Heat-bath dynamics of a binary source with two bits of memory

A doubly infinite stationary sequence of bits continues with a 1 after 00, 01, 10 and 11 with probabilities 1/4, 1/3, 1/3 and 3/4. At rate 1 each site is redrawn given all the others. Bound the generator's gap Δ in equilibrium.

All bounds are rounded outwards (lower ones down, upper ones up), and net rates are rounded down. The percentage width comes from the printed bounds, as does the percentage after “at least”, which is rounded down.

Minus the generator is H = Σhᵢ, with projectors hᵢ = 1 − (conditional average over site i). In each context, with a dot for that site, the odds of 0:1 are
243:64 in 00·00
81:32 in 00·01 10·00
6:1 in 00·10 01·00
1:1 in 00·11 11·00
4:1 in 01·01 10·10
64:27 in 01·10
32:81 in 01·11 11·10
27:16 in 10·01
2:3 in 10·11 11·01
16:243 in 11·11

Path coupling gives Δ ≥ κ if a one-site difference between two copies always heals faster, by κ, than it spreads. It spreads to a neighbour at the difference of that neighbour's two flip rates. The worst contexts, one for each net rate:
context | healing rate | spreading rates at offsets −2,−1,1,2 | net
0011·1110 | 1 | 5/14, 292/565, 438/1295, 4320/10283 | −0.633
0111·1101 | 1 | 4320/10283, 438/1295, 292/565, 2/5 | −0.676
0011·1100 | 1 | 5/14, 292/565, 292/565, 5/14 | −0.748
0011·1101 | 1 | 5/14, 292/565, 292/565, 2/5 | −0.791
1011·1101 | 1 | 2/5, 292/565, 292/565, 2/5 | −471/565
So it fails.

H² is H plus anticommutators, and only nearby ones can be negative. They obey {hᵢ,hⱼ} ≥ −c(hᵢ + hⱼ), with c the largest canonical correlation below 1 between the two sites, given the rest. The leading cases at each distance, one for each nonzero value:
context | joint weights | c²
00··10 | [[162,27], [64,27]] | 2646²/(189·91·226·54) = 49/1469
00··11 | [[81,81], [32,81]] | 3969²/(162·113·113·162) = 2401/51076
01··01 | [[108,64], [18,27]] | 1764²/(172·45·126·91) = 98/2795
01··10 | [[128,32], [32,81]] | 9344²/(160·113·160·113) = 85264/319225
01··11 | [[64,96], [16,243]] | 14016²/(160·259·80·339) = 127896/731675
10··11 | [[54,54], [32,81]] | 2646²/(108·113·86·135) = 2401/48590
11··11 | [[32,48], [48,729]] | 21024²/(80·777·80·777) = 191844/1677025
00·1·00 | [[6,1], [1,1]] | 5²/(7·2·7·2) = 25/196
00·1·01 | [[12,3], [2,3]] | 30²/(15·5·14·6) = 1/7
00·1·10 | [[192,81], [32,81]] | 12960²/(273·113·224·162) = 0.1500
01·1·01 | [[128,32], [54,81]] | 8640²/(160·135·182·113) = 0.1680
01·1·10 | [[2048,864], [864,2187]] | 3732480²/(2912·3051·2912·3051) = 0.1765
01·1·11 | [[1024,2592], [432,6561]] | 5598720²/(3616·6993·1456·9153) = 0.09302
10·1·01 | [[8,2], [2,3]] | 20²/(10·5·10·5) = 4/25
So c ≤ 292/565 and 0.421 at distances 1 and 2: H² ≥ (1 − 2Σc)H has coefficient −0.876 and fails.

The transfer matrix on 00, 01, 10, 11 is [[9,3,0,0], [0,0,8,4], [8,4,0,0], [0,0,3,9]]/12. From (x − 1)(144x³ − 72x² − 23x + 5) = 0 its top eigenvalue is 1, with left vector (8, 3, 3, 4) and right (1, 1, 1, 1). So P(000) = 1/3, P(001) = 1/9, P(010) = 1/9, P(011) = 1/18, P(100) = 1/9, P(101) = 1/18, P(110) = 1/18, P(111) = 1/6.

Upper bounds. A test function Σₓe^(ikx)uₓ gives Δ ≤ f/S, its Dirichlet form over its variance, per site. Below, [w] is 1 where the string w occurs and 0 elsewhere. For u = [11] at k = 0, f sums probability × rate × |change|² over one direction of each move that contributes: 00(1→0)10 1/108 × 6/7 × 1; 00(1→0)11 1/36 × 1/2 × 1; 10(1→0)10 1/216 × 4/5 × 1; 10(1→0)11 1/72 × 2/5 × 1; 01(1→0)00 1/108 × 6/7 × 1; 01(1→0)01 1/216 × 4/5 × 1; 01(1→0)10 1/96 × 64/91 × 4; 01(1→0)11 1/32 × 32/113 × 4; 11(1→0)00 1/36 × 1/2 × 1; 11(1→0)01 1/72 × 2/5 × 1; 11(1→0)10 1/32 × 32/113 × 4; 11(1→0)11 3/32 × 16/259 × 4. S is the Fourier sum of the covariances at all distances. The best few distinct bounds from each length of string, with k the best multiple of π/2 or π/3 for each u:
u | mean | covariance at distance 0, 1, … | k | S | f | Δ ≤
[0] | 11/18 | 77/324, 23/324, 23/324 | 0 | 3331/4374 | 0.1752 | 0.231
[00] | 4/9 | 20/81, 11/81, 17/324 | 0 | 1844/2187 | 0.391 | 0.464
[11] | 2/9 | 14/81, 19/162, 49/648 | 0 | 1874/2187 | 0.1854 | 0.217
[000] | 1/3 | 2/9, 5/36, 11/144 | 0 | 203/243 | 0.545 | 0.653
[111] | 1/6 | 5/36, 7/72, 19/288 | 0 | 349/486 | 0.169 | 0.236
[1111] | 1/8 | 7/64, 5/64, 7/128, 19/512 | 0 | 511/864 | 0.160 | 0.271
Optimizing u on 3, 4, 5, 7, 9 sites (4, 8, 16, 64, 256 parameters, 0.4 s) gives Δ ≤ 0.186, 0.183, 0.182, 0.181, 0.181 at k = 0.

Lower bounds. Let εₘ be the least nonzero level of m consecutive terms with the worst fixed boundary. Terms more than 2 apart commute, so their products are ≥ 0, and ‖h‖ ≤ 1. Squaring the block and adding its translates, as Knabe did, then gives Δ ≥ (mεₘ − 2²)/(m − 2), which no length below makes positive. A semidefinite program also finds a γ for which H² − γH splits into positive m-term pieces and positive distant products, so Δ ≥ γ.
m | largest matrix | εₘ ≥ | that boundary | unknowns in the program | γ | seconds
3 | 8 | 0.4195 | 01…10 | 96 | 0.119 | 0.06
4 | 16 | 0.3329 | 01…10 | 448 | 0.141 | 0.1
5 | 32 | 0.2930 | 01…11 | 1920 | 0.153 | 2
6 | 64 | 0.2620 | 11…11 | 7936 | 0.162 | 71
7 | 128 | 0.2371 | 11…11 | – | not run | 0.1
8 | 256 | 0.2207 | 11…11 | – | not run | 0.5

So 0.162 ≤ Δ ≤ 0.181, a width of 10% of the upper bound. The level ε₈ exceeds Δ by at least 21%.